Power iteration with two-sided bounds for hard-core bosons on a graph of five sites and six bonds

The bonds ⟨ij⟩ are 1–2, 1–3, 2–3, 2–4, 3–4, 4–5. N bosons, at most one to a site, have H = Σ [V nᵢnⱼ − t(bᵢ†bⱼ + bⱼ†bᵢ)]. Enclose the lowest eigenvalue E₀ for
  (a) N = 2; t = 1; V = −2 on 1–2, 1–3, 2–3 and 1 elsewhere
  (b) N = 2; t = 1; V = 6
  (c) N = 2; t = 1; V = 4
  (d) N = 2; t = 3 on 2–3, 2 on 2–4, 3–4 and 1 elsewhere; V = 2 on 1–2, 1–3, 3 on 2–3, 4–5 and 6 elsewhere

Bounds are rounded outwards (lower ones down, upper ones up). Percentages come from the rounded numbers as printed.

(a) No off-diagonal element is positive, so by Perron–Frobenius some ground state is nonnegative and has every symmetry. Up to the site permutation (2 3), the amplitudes (with their weights) are ψ₁ on 11000 (2), ψ₂ on 10010 (1), ψ₃ on 10001 (1), ψ₄ on 01100 (1), ψ₅ on 01010 (2), ψ₆ on 01001 (2), ψ₇ on 00011 (1). The weight w counts the configurations that share an amplitude. H is symmetric for the squared norm Σ wψ², and ⟨H⟩ = Σ wψ(Hψ)/Σ wψ². On the amplitudes, H acts as
  (Hψ)₁ = −3ψ₁ − ψ₂ − ψ₄
  (Hψ)₂ = −2ψ₁ − ψ₃ − 2ψ₅
  (Hψ)₃ = −ψ₂ − 2ψ₆
  (Hψ)₄ = −2ψ₁ − 2ψ₄ − 2ψ₅
  (Hψ)₅ = −ψ₂ − ψ₄ − ψ₆
  (Hψ)₆ = −ψ₃ − ψ₅ − ψ₆ − ψ₇
  (Hψ)₇ = −2ψ₆ + ψ₇

For any positive ψ, E₀ lies between the least and the greatest ratio Hψ/ψ (Collatz–Wielandt), taken entry by entry. A well-chosen constant minus H amplifies the ground state. Apply 1 − H repeatedly, removing common factors. Each row gives valid bounds, rounded outwards, with the first entry that sets each, and the best are kept:
ψ | Hψ | least ratio | greatest ratio
(1, 1, 1, 1, 1, 1, 1) | (−5, −5, −3, −6, −3, −4, −1) | −6.0000 (ψ₄) | −1.0000 (ψ₇)
(6, 6, 4, 7, 4, 5, 2) | (−31, −24, −16, −34, −18, −15, −8) | −5.1667 (ψ₁) | −3.0000 (ψ₆)
(37, 30, 20, 41, 22, 20, 10) | (−182, −138, −70, −200, −91, −72, −30) | −4.9190 (ψ₁) | −3.0000 (ψ₇)
(219, 168, 90, 241, 113, 92, 40) | (−1066, −754, −352, −1146, −501, −335, −144) | −4.8676 (ψ₁) | −3.6000 (ψ₇)
The last ψ has ⟨H⟩ = −1082072/234393 ≤ −4.6164.

Hence −4.8676 ≤ E₀ ≤ −4.6164, a gap of 9.6% of the trial energy's depth below the best unsymmetrized configuration (at −2). Numerically (uncertified) E₀ ≈ −4.6854, so the lower bound has 73% of the slack.

(b) Now
  (Hψ)₁ = 5ψ₁ − ψ₂ − ψ₄
  (Hψ)₂ = −2ψ₁ − ψ₃ − 2ψ₅
  (Hψ)₃ = −ψ₂ − 2ψ₆
  (Hψ)₄ = −2ψ₁ + 6ψ₄ − 2ψ₅
  (Hψ)₅ = −ψ₂ − ψ₄ + 5ψ₅ − ψ₆
  (Hψ)₆ = −ψ₃ − ψ₅ − ψ₆ − ψ₇
  (Hψ)₇ = −2ψ₆ + 6ψ₇

Apply 5 − H repeatedly:
ψ | Hψ | least ratio | greatest ratio
(1, 1, 1, 1, 1, 1, 1) | (3, −5, −3, 2, 2, −4, 4) | −5.0000 (ψ₂) | 4.0000 (ψ₇)
(2, 10, 8, 3, 3, 9, 1) | (−3, −18, −28, 8, −7, −21, −12) | −12.0000 (ψ₇) | 2.6667 (ψ₄)
(13, 68, 68, 7, 22, 66, 17) | (−10, −138, −200, −28, −31, −173, −30) | −4.0000 (ψ₄) | −0.7692 (ψ₁)
(75, 478, 540, 63, 141, 503, 115) | (−166, −972, −1484, −54, −339, −1299, −316) | −2.7482 (ψ₃) | −0.8571 (ψ₄)
The last ψ has ⟨H⟩ = −2733010/1094308 ≤ −2.4974.

Hence −2.7482 ≤ E₀ ≤ −2.4974, a gap of 10% of the trial energy's depth below the best unsymmetrized configuration (at 0). Numerically E₀ ≈ −2.5299, so the lower bound has 87% of the slack.

(c) Now
  (Hψ)₁ = 3ψ₁ − ψ₂ − ψ₄
  (Hψ)₂ = −2ψ₁ − ψ₃ − 2ψ₅
  (Hψ)₃ = −ψ₂ − 2ψ₆
  (Hψ)₄ = −2ψ₁ + 4ψ₄ − 2ψ₅
  (Hψ)₅ = −ψ₂ − ψ₄ + 3ψ₅ − ψ₆
  (Hψ)₆ = −ψ₃ − ψ₅ − ψ₆ − ψ₇
  (Hψ)₇ = −2ψ₆ + 4ψ₇

Apply 4 − H repeatedly:
ψ | Hψ | least ratio | greatest ratio
(1, 1, 1, 1, 1, 1, 1) | (1, −5, −3, 0, 0, −4, 2) | −5.0000 (ψ₂) | 2.0000 (ψ₇)
(3, 9, 7, 4, 4, 8, 2) | (−4, −21, −25, 2, −9, −21, −8) | −4.0000 (ψ₇) | 0.5000 (ψ₄)
(16, 57, 53, 14, 25, 53, 16) | (−23, −135, −163, −26, −49, −147, −42) | −3.0755 (ψ₃) | −1.4375 (ψ₁)
(87, 363, 375, 82, 149, 359, 106) | (−184, −847, −1081, −144, −357, −989, −294) | −2.8827 (ψ₃) | −1.7560 (ψ₄)
The last ψ has ⟨H⟩ = −1604312/607656 ≤ −2.6401.

Hence −2.8827 ≤ E₀ ≤ −2.6401, a gap of 9.2% of the trial energy's depth below the best unsymmetrized configuration (at 0). Numerically E₀ ≈ −2.6698, so the lower bound has 88% of the slack.

(d) Now
  (Hψ)₁ = −ψ₁ − 2ψ₂ − ψ₄
  (Hψ)₂ = −4ψ₁ − ψ₃ − 2ψ₅
  (Hψ)₃ = −ψ₂ − 2ψ₆
  (Hψ)₄ = −2ψ₁ + 3ψ₄ − 4ψ₅
  (Hψ)₅ = −ψ₂ − 2ψ₄ + 3ψ₅ − ψ₆
  (Hψ)₆ = −ψ₃ − ψ₅ − 3ψ₆ − 2ψ₇
  (Hψ)₇ = −4ψ₆ + 3ψ₇

Apply 4 − H repeatedly:
ψ | Hψ | least ratio | greatest ratio
(1, 1, 1, 1, 1, 1, 1) | (−4, −7, −3, −3, −1, −7, −1) | −7.0000 (ψ₂) | −1.0000 (ψ₅)
(8, 11, 7, 7, 5, 11, 5) | (−37, −49, −33, −15, −21, −55, −29) | −5.8000 (ψ₇) | −2.1428 (ψ₄)
(69, 93, 61, 43, 41, 99, 49) | (−298, −419, −291, −173, −155, −497, −249) | −5.0817 (ψ₇) | −3.7804 (ψ₅)
(574, 791, 535, 345, 319, 893, 445) | (−2501, −3469, −2577, −1389, −1417, −4423, −2237) | −5.0270 (ψ₇) | −4.0260 (ψ₄)
The last ψ has ⟨H⟩ = −17272016/3686328 ≤ −4.6854.

Hence −5.0270 ≤ E₀ ≤ −4.6854, a gap of 7.3% of the trial energy's depth below the best unsymmetrized configuration (at 0). Numerically E₀ ≈ −4.7778, so the lower bound has 73% of the slack.